Delsarte–Yudin bounds for 25 axes on ℝP² with the Coulomb repulsion 1/r

N = 25 undirected axes in ℝ³ act as classical particles. Two at an angle θ have the distance r = sin θ. The energy E sums 1/r over all 300 pairs, and E₀ is its minimum.

Bounds are rounded outwards (lower ones down, upper ones up) after allowing for numerical error, which can move even a round value. Gaps come from the printed bounds, and shares of the gap are rounded so that they add up.

With t = cos²θ, a pair has f(t) = 1/(1 − t)^(1/2). The zonal polynomials of ℝP² are P₁ = (3t − 1)/2, P₂ = (35t² − 30t + 3)/8, P₃ = (231t³ − 315t² + 105t − 5)/16, P₄ = (6435t⁴ − 12012t³ + 6930t² − 1260t + 35)/128, P₅ = (46189t⁵ − 109395t⁴ + 90090t³ − 30030t² + 3465t − 63)/256, P₆ = (676039t⁶ − 1939938t⁵ + 2078505t⁴ − 1021020t³ + 225225t² − 18018t + 231)/1024, … By the addition theorem, each structure factor S_k = 1 + (2/25) Σ_pairs P_k(t) is a sum of squares. For h = Σ c_k P_k,
E = 312.5 c₀ − 12.5 h(1) + Σ_pairs (f − h) + 12.5 Σ_(k≥1) c_k S_k,
so E₀ ≥ 312.5 c₀ − 12.5 h(1) if h ≤ f and c₁, c₂, … ≥ 0.

Where should h touch f? The uniform moments are ⟨t^j⟩ = 1/3, 1/5, 1/7, 1/9, 1/11, 1/13, … If S₁ to S_m vanished, a particle's 24 partners would have Σ t^j = 25⟨t^j⟩ − 1 = 22/3, 4, 18/7, 16/9, 14/11, 12/13, … up to j = m. Rule m, the Gauss or Radau quadrature for these sums, puts w partners at each root t of a polynomial. As f's derivatives are nonnegative, its Hermite interpolant there is an h ≤ f. Each has c_k ≥ 0, and proves E₀ ≥ 12.5 Σ w f. The last column is the rule's own 1 + Σ w P_(m+1)(t), which no real configuration can make negative. All entries are calculated from the unrounded t and w.
m | polynomial | t (w) | f(t) | lower bound | S_(m+1)
1 | 36t − 11 | 11/36 (24) | 1.200 | 359.9 | −7.7
2 | t(11t − 6) | 0 (10.56), 6/11 (13.44) | 1.000, 1.483 | 381.2 | −5.6
3 | 133t² − 102t + 9 | 0.102 (15.32), 0.665 (8.68) | 1.055, 1.728 | 389.58 | −3.8
4 | t(189t² − 182t + 33) | 0 (6.46), 0.242 (11.09), 0.721 (6.45) | 1.000, 1.149, 1.892 | 392.533 | −1.8
5 | 231t³ − 252t² + 63t − 2 | 0.037 (9.59), 0.317 (8.67), 0.737 (5.74) | 1.019, 1.210, 1.949 | 393.118 | 1.8
At m = 6, the rule has a root outside (0, 1). Rule 5 has S₇ = 5.6, S₈ = −3.0, S₉ = 1.0, S₁₀ = 0.50, S₁₁ = 1.0.

For an explicit h of degree 5, round the nodes to 0.05, 0.05, 0.3, 0.3, 0.75, 0.75 (doubled where h is tangent). Calculated unrounded and shown to 5 decimals, f's divided differences are
order 0: 1.02598, 1.02598, 1.19523, 1.19523, 2, 2
order 1: 0.53999, 0.677, 0.85373, 1.78838, 4
order 2: 0.54805, 0.70693, 2.07699, 4.91471
order 3: 0.63554, 1.95722, 6.30604
order 4: 1.88812, 6.21259
order 5: 6.17782
h = 1.02598 + 0.53999(t − 0.05) + 0.54805(t − 0.05)² + 0.63554(t − 0.05)²(t − 0.3) + 1.88812(t − 0.05)²(t − 0.3)² + 6.17782(t − 0.05)²(t − 0.3)²(t − 0.75)
= 0.99925 + 0.53605t − 0.18968t² + 3.49933t³ − 7.06972t⁴ + 6.17782t⁵
= 1.416 + 1.21895 P₁ + 0.74797 P₂ + 0.38548 P₃ + 0.15042 P₄ + 0.03424 P₅.
Here f − h = (t − 0.05)²(t − 0.3)²(t − 0.75)² f⁽⁶⁾(ξ)/720 ≥ 0, h(1) = 3.95306 and E₀ ≥ 393.08.

Rule 5 violates S₈ ≥ 0. Linear programs go further, with h ≤ f proved in interval arithmetic.
degree | k > 5 held at S_k ≈ 0 | nearest shells t (w) with w ≥ 0.01, uncertified | lower bound | next S_k ≤ −0.002 (k ≤ 20) | seconds
8 | 8 | 0.076 (7), 0.335 (7.85), 0.738 (5.65) | 393.161 | S₉ = −2.3 | 0.06
9 | 8, 9 | 0.176 (5.05), 0.369 (5.91), 0.74 (5.53) | 393.201 | S₁₀ = −1.3 | 0.06
10 | 8, 9, 10 | 0.244 (5.77), 0.409 (3.82), 0.742 (5.45) | 393.222 | S₁₃ = −0.54 | 0.07
13 | 8, 9, 10, 13 | 0.247 (5.78), 0.411 (3.73), 0.742 (5.45) | 393.222 | S₁₆ = −0.59 | 0.07
20 | 8, 9, 10, 20 | 0.32 (0.44), 0.413 (3.54), 0.742 (5.45) | 393.223 | – | 0.09

The best of 1000 numerical descents has, numerically, the point group D4h and 6 kinds of site (8 + 4 + 4 + 4 + 4 + 1), with t from 0 to 0.782. Its verified energy gives 393.223 ≤ E₀ ≤ 393.442. Random positions average 471.24, so the correlation energy (the amount that the upper bound saves) is 77.80. Relative to the correlation energy, the gap is 43% at degree 1, 16% at 2, 5.0% at 3, 1.2% at 4, 0.42% at 5, 0.36% at 8, 0.31% at 9, 0.28% at 10, 0.28% at 13 and 0.28% at 20.

Of the remaining gap of 0.219, Σ (f − h) supplies 51.7% (all shares are uncertified, and from unrounded values). Here the trial's pairs are assigned to the relaxed optimum's nearest shell in t:
r | partners, relaxed | partners, trial | share of gap
0.508 | 5.45 | 5.44 | 40.8%
0.766 | 3.54 | 2.56 | 9.2%
0.825 | 0.44 | 2.56 | under 0.1%
0.868 | 5.50 | 4.8 | 0.7%
0.966 | 3.38 | 2.88 | 0.5%
0.982 | 3.05 | 1.6 | under 0.1%
1.000 | 2.64 | 4.16 | 0.5%
The S_k supply 48.3%, with 5.1% from those that the next table leaves out. Forbidding P_k at degree 20 adds the last column to the relative gap. A 0 means zero within the solvers' tolerance.
k | c_k | relaxed S_k | trial S_k | share of gap | loss
1 | 1.21 | 0 | 8.1×10⁻⁸ | under 0.1% | 108%
2 | 0.733 | 0 | 0.0013 | 5.6% | 37%
3 | 0.371 | 0 | 0.00057 | 1.2% | 13%
4 | 0.146 | 0 | 0.0056 | 4.7% | 3.8%
5 | 0.0347 | 0 | 0.025 | 5.0% | 0.84%
6 | 0 | 2.5 | 3.1 | 0% | 0
7 | 0 | 3.2 | 1.9 | 0% | 0
8 | 0.00500 | 0 | 0.43 | 12.3% | 0.094%
9 | 0.00493 | 0 | 0.51 | 14.4% | 0.064%

No slack term can exceed the gap, so a ground state has every r ≥ 0.33 (by interval bounds on the last f − h; the trial's least is 0.467) and S₁ ≤ 0.219/(12.5c₁) ≤ 0.015.